Rydberg blockade on an 8×4 array, at detuning Δ = 2

32 atoms sit on a square grid of spacing 1:
  1  2  3  4
  5  6  7  8
  9 10 11 12
 13 14 15 16
 17 18 19 20
 21 22 23 24
 25 26 27 28
 29 30 31 32
A radius of 2.1 blockades 134 pairs. No such pair may be doubly excited. In units of half the Rabi frequency, H = −Σ σˣᵢ − Δk on the allowed configurations, where k counts excited atoms and Δ = 2. Bound the lowest energy E₀.

Bounds, including those on Hψ/ψ, ⟨k⟩ and the cliques' levels, are rounded outwards (lower ones down, upper ones up) unless marked ≈. Widths come from the printed bounds.

Keeping the blockade only inside the cliques {1,2,5,6}, {3,4,8}, {7,10,11,12,15}, {9,13,14,17}, {16,19,20,24}, {18,21,22,23,26}, {25,29,30}, {27,28,31,32} enlarges the space, which can only lower the energy. Each clique is then a superatom whose drive grows as √size, with lowest level −(2 + √(4 + 4×5))/2 > −3.45, −(2 + √(4 + 4×4))/2 > −3.237 and −(2 + √(4 + 4×3))/2 = −3, so E₀ ≥ −2×3.45 − 4×3.237 − 2×3 = −25.848.

Off-diagonal elements are ≤ 0, so E₀ ≥ min Hψ/ψ for any ψ > 0 (Barta). The N(k) configurations with k excitations leave at most F(k) atoms free to be excited. Take ψ = 0.81ᵏ. Then Hψ/ψ (last column) is lowest for an excited set that leaves the most free:
k | N | such a set | its free atoms | F | −k/0.81 − 2k − 0.81F ≥
0 | 1 | {} | {1…32} | 32 | −25.92
1 | 32 | {1} | {4,7,8,10…32} | 26 | −24.3
2 | 362 | {1,4} | {10,11,13…32} | 22 | −24.29
3 | 1804 | {1,4,10} | {16,17,19…32} | 16 | −22.67
4 | 4083 | {1,4,10,16} | {17,21,22,23,25…32} | 12 | −22.66
5 | 3908 | {1,4,10,16,17} | {23,26…32} | 8 | −22.66
6 | 1300 | {1,4,10,16,17,29} | {23,27,28,32} | 4 | −22.65
7 | 100 | {1,4,10,16,17,23,29} | {32} | 1 | −23.46
8 | 2 | {1,4,10,16,17,23,29,32} | {} | 0 | −25.88
So this ψ gives E₀ ≥ −25.92. From above, ψ = 0.9ᵏ weights the rows by N×0.81ᵏ ≈ 1, 25.9, 238, 959, 1758, 1363, 367, 22.9, 0.371. The unrounded weights give ⟨k⟩ ≥ 4.13764, so E₀ ≤ −(2 + 2/0.9)⟨k⟩ ≤ −17.47.

Now let ψ be any function of k. Barta gives E₀ ≥ −22.83 if every ratio r(k) = ψ(k+1)/ψ(k) has F(k)r(k) ≤ 22.83 − 2k − k/r(k−1). Rounding each down:
  r(0) = 22.83/32 → 0.713
  r(1) = (22.83 − 2 − 1/0.713)/26 → 0.747
  r(2) = (22.83 − 4 − 2/0.747)/22 → 0.734
  r(3) = (22.83 − 6 − 3/0.734)/16 → 0.796
  r(4) = (22.83 − 8 − 4/0.796)/12 → 0.817
  r(5) = (22.83 − 10 − 5/0.817)/8 → 0.838
  r(6) = (22.83 − 12 − 6/0.838)/4 → 0.917
  r(7) = (22.83 − 14 − 7/0.917)/1 → 1.196
and finally 22.83 − 16 − 8/1.196 ≈ 0.14 ≥ 0. This is a tridiagonal eigenproblem with squared off-diagonals (k+1)F(k) = 32, 52, 66, 64, 60, 48, 28, 8. Rayleigh's upper bound replaces F(k) by its mean (k+1)N(k+1)/N(k), giving 32, 2²×362/32 ≈ 45.3, 3²×1804/362 ≈ 44.9, 4²×4083/1804 ≈ 36.2, 5²×3908/4083 ≈ 23.9, 6²×1300/3908 ≈ 12.0, 7²×100/1300 ≈ 3.77, 8²×2/100 ≈ 1.28.

Or each excited atom brings its own factor:
atoms | neighbours | factor | true occupation ≈
1, 4, 29, 32 | 1: {2,3,5,6,9} | 1.21 | 0.81
2, 3, 30, 31 | 2: {1,3…7,10} | 0.73 | 0.003
5, 8, 25, 28 | 5: {1,2,6,7,9,10,13} | 0.73 | 0.01
9, 12, 21, 24 | 9: {1,5,6,10,11,13,14,17} | 0.76 | 0.001
13, 16, 17, 20 | 13: {5,9,10,14,15,17,18,21} | 0.87 | 0.39
6, 7, 26, 27 | 6: {1,2,3,5,7…11,14} | 0.29 | 0.01
10, 11, 22, 23 | 10: {2,5,6,7,9,11…15,18} | 0.85 | 0.38
14, 15, 18, 19 | 14: {6,9,10,11,13,15…19,22} | 0.55 | 0.001
Of the 11,592 configurations, none is worse than the first of these three:
  {4,6,15,17,24,26} excited, none free: −12 − 1/1.21 − 2/0.29 − 1/0.55 − 1/0.87 − 1/0.76 ≥ −24.007
  none excited, all free: −4×1.21 − 8×0.73 − 4×0.29 − 4×0.76 − 4×0.85 − 4×0.87 − 4×0.55 ≥ −23.960
  {1,4,11,13,20,22,29,32} excited, none free: −16 − 4/1.21 − 2/0.85 − 2/0.87 ≥ −23.958
So E₀ ≥ −24.007, against −25.92 with one factor.

Barta's and Rayleigh's bounds, each optimized separately, with parameters counted after symmetry and widths relative to the 3.5163 that driving provably gains below −16:
  ψ(k), from the two tridiagonal eigenvalues (8 parameters): [−22.8236, −17.6960], 146%
  a factor per excited atom (8 parameters): [−23.9522, −19.0735], 139%
  × a function of k (15 parameters): [−21.6307, −19.1410], 71%
  × a factor per free atom (23 parameters, 0.2 s): [−20.1673, −19.4091], 22%
  × pair factors at distance 2 in the blockade graph (70 parameters, 2 s): [−19.7147, −19.5087], 5.9%
  eigenvector (all 11,592 configurations): [−19.5164, −19.5163]

With 70 parameters, the ψ found by minimizing ⟨H⟩ has min Hψ/ψ ≈ −23.58, while Barta's best ψ has ⟨H⟩ ≈ −19.38.

Eigenvectors also give E₀ ≥ −17.9805 at Δ = 1.75 and −21.1653 at 2.25. By concavity in Δ, the ground state's ⟨k⟩ lies between 4(19.5163 − 17.9805) = 6.1432 and 4(21.1653 − 19.5163) = 6.596.